Bottom of the lowest band, from local energies, in a rhombohedral lattice with space group R3

A particle in the infinite continuum has H = −∇² + V, where

V = 0.5 C₁ + 0.4 C₂ − 0.2 C₃
C₁ = cos(x + z) + cos(y − z) + cos(x − y − z)
C₂ = sin(x − 2z) − sin(y + 2z) − sin(x − y + 2z)
C₃ = sin(2x − y) − sin(x − 2y) − sin(x + y)

The coordinates are the phases bᵢ·r of the conventional cell's reciprocal basis, so ∇² = ∂x² + ∂x∂y + ∂y² + 0.25∂z², with energies in units of ħ²b₁²/2m. Reciprocal vectors G = (h, j, l) have integer entries with j + l − h divisible by 3, and |G|² = h² + hj + j² + 0.25l². Bound the least energy E₀, which is measured from V's mean.

Bounds are rounded outwards (lower ones down, upper ones up). Percentages come from the printed numbers.

Term by term V ≥ −(0.5×3 + 0.4×3 + 0.2×3) = −3.3, and subdividing the cell proves V ≥ v = −2.36. To improve on E₀ ≥ −2.36, write H = (∇ + ∇S)†·(∇ + ∇S) + ε, with S real and periodic. Here ε = V + ∇²S − |∇S|² is the local energy of exp(−S). The first term is nonnegative and annihilates exp(−S), so min ε ≤ E₀ ≤ max ε (Barta).

Build S from C₁, C₂ and C₃. Each symmetrized wave C below has −∇²C = tC, so its coefficient in ∇Cᵢ·∇Cⱼ is that in CᵢCⱼ times (tᵢ + tⱼ − t)/2.

wave | t | size at most
C₁ | 1.25 | 3
C₂ | 2 | 3
C₃ | 3 | 3
C₄ = sin(x + z) − sin(y − z) − sin(x − y − z) | 1.25 | 3
C₅ = cos(x − 2z) + cos(y + 2z) + cos(x − y + 2z) | 2 | 3
C₆ = sin 3z | 2.25 | 1
C₇ = cos(2x − y) + cos(x − 2y) + cos(x + y) | 3 | 3
C₈ = sin(2x − z) − sin(2y + z) − sin(2x − 2y + z) | 4.25 | 3
C₉ = cos(2x + 2z) + cos(2y − 2z) + cos(2x − 2y − 2z) | 5 | 3
C₁₀ = cos(x + 4z) + cos(y − 4z) + cos(x − y − 4z) | 5 | 3
C₁₁ = sin(2x − y + 3z) − sin(x − 2y − 3z) − sin(x + y − 3z) | 5.25 | 3
C₁₂ = sin(2x − y − 3z) − sin(x − 2y + 3z) − sin(x + y + 3z) | 5.25 | 3
C₁₃ = sin(3x − y + z) − sin(2x − 3y − z) − sin(x + 2y − z) | 7.25 | 3
C₁₄ = sin(3x − 2y − z) − sin(2x + y + z) − sin(x − 3y + z) | 7.25 | 3
C₁₅ = cos(3x − y − 2z) + cos(2x − 3y + 2z) + cos(x + 2y + 2z) | 8 | 3
C₁₆ = cos(3x − 2y + 2z) + cos(2x + y − 2z) + cos(x − 3y − 2z) | 8 | 3
C₁₇ = cos(2x − 4z) + cos(2y + 4z) + cos(2x − 2y + 4z) | 8 | 3
C₁₈ = cos 3x + cos 3y + cos(3x − 3y) | 9 | 3
C₁₉ = cos(4x − 2y) + cos(2x − 4y) + cos(2x + 2y) | 12 | 3

C₁² = 3/2 + C₅ + C₇ + (1/2) C₉, so |∇C₁|² = 15/8 + (1/4) C₅ − (1/4) C₇ − (5/8) C₉
C₁C₂ = −C₄ − (3/2) C₆ + (1/2) C₈ − (1/2) C₁₁ + (1/2) C₁₂, so ∇C₁·∇C₂ = −C₄ − (3/4) C₆ − (1/4) C₈ + (1/2) C₁₁ − (1/2) C₁₂
C₁C₃ = (1/2) C₁₃ + (1/2) C₁₄, so ∇C₁·∇C₃ = −(3/4) C₁₃ − (3/4) C₁₄
C₂² = 3/2 + C₇ − C₁₀ − (1/2) C₁₇, so |∇C₂|² = 3 + (1/2) C₇ + (1/2) C₁₀ + C₁₇
C₂C₃ = −(1/2) C₁₅ + (1/2) C₁₆, so ∇C₂·∇C₃ = (3/4) C₁₅ − (3/4) C₁₆
C₃² = 3/2 − C₇ + C₁₈ − (1/2) C₁₉, so |∇C₃|² = 9/2 − (3/2) C₇ − (3/2) C₁₈ + (3/2) C₁₉

For S = s₁C₁ + s₂C₂ + s₃C₃, ε has mean −1.875 s₁² − 3 s₂² − 4.5 s₃², and its terms include C₁ times 0.5 − 1.25 s₁, C₂ times 0.4 − 2 s₂ and C₃ times −0.2 − 3 s₃.

The coefficients 0.4, 0.2 and −1/15 would make ∇²S cancel V. Tuned for a term-by-term estimate, S = 0.02 C₁ + 0.2 C₂ − 0.066 C₃ gives
ε = −0.140352 + 0.475 C₁ − 0.002 C₃ + 0.008 C₄ − 0.0001 C₅ + 0.006 C₆ − 0.013366 C₇ + 0.002 C₈ + 0.00025 C₉ − 0.02 C₁₀ − 0.004 C₁₁ + 0.004 C₁₂ − 0.00198 C₁₃ − 0.00198 C₁₄ + 0.0198 C₁₅ − 0.0198 C₁₆ − 0.04 C₁₇ + 0.006534 C₁₈ − 0.006534 C₁₉.
The waves add up to at most 1.8821 in size, so E₀ ≥ −2.023.

Tuned for the true minimum, S = 0.24 C₁ + 0.16 C₂ − 0.041 C₃ gives
ε = −0.1923645 + 0.2 C₁ + 0.08 C₂ − 0.077 C₃ + 0.0768 C₄ − 0.0144 C₅ + 0.0576 C₆ + 0.0041215 C₇ + 0.0192 C₈ + 0.036 C₉ − 0.0128 C₁₀ − 0.0384 C₁₁ + 0.0384 C₁₂ − 0.01476 C₁₃ − 0.01476 C₁₄ + 0.00984 C₁₅ − 0.00984 C₁₆ − 0.0256 C₁₇ + 0.0025215 C₁₈ − 0.0025215 C₁₉.
At (0, 0, π), ε ≈ −0.830, and subdivision proves −0.861 ≤ ε ≤ 0.73 everywhere.

Since min ε is concave in S, it can be maximized numerically, and then proved by subdivision. The listed waves join S in order of their terms' sizes in the last ε above. The shortfall is measured from the upper end of −0.4732 ≤ E₀ ≤ −0.4731, which Ritz's method and a Schur complement give in 513 fully symmetric functions (the ground state is positive, so it has that symmetry).

waves in S | rounded coefficients of C₁, C₂, C₃ | E₀ ≥ | relative shortfall | time
C₁, C₂ and C₃ | 0.23, 0.16, −0.040 | −0.856 | 81% | 89 ms
+ C₄, C₁₁ | 0.28, 0.15, −0.040 | −0.760 | 61% | 0.3 s
+ C₉, C₁₂, C₁₇ | 0.32, 0.18, −0.043 | −0.675 | 43% | 1.7 s
+ C₅, C₆, C₈, C₁₃, C₁₄ | 0.31, 0.19, −0.047 | −0.589 | 24% | 3.3 s
+ C₇, C₁₀, C₁₅, C₁₆, C₁₈, C₁₉ | 0.34, 0.17, −0.052 | −0.567 | 20% | 0.7 s
+ 19 more from the previous row's ε | 0.33, 0.20, −0.056 | −0.530 | 12% | 1.2 s

Add one wave to C₁, C₂ and C₃ and optimize again, for six of the 16 others. C₄ with a rounded coefficient of 0.11 gives E₀ ≥ −0.784 (removing 19% of the shortfall), C₉ with 0.012 gives −0.755 (26%), C₁₁ with −0.016 gives −0.820 (9.4%), C₁₂ with 0.014 gives −0.820 (9.4%) and C₁₇ with −0.0078 gives −0.769 (23%). C₆ removes little or nothing.

Second-order perturbation theory gives −0.5²×(3/2)/1.25 − 0.4²×(3/2)/2 − 0.2²×(3/2)/3 ≈ −0.4400, which is provably too high, by about 7.0% of |E₀|.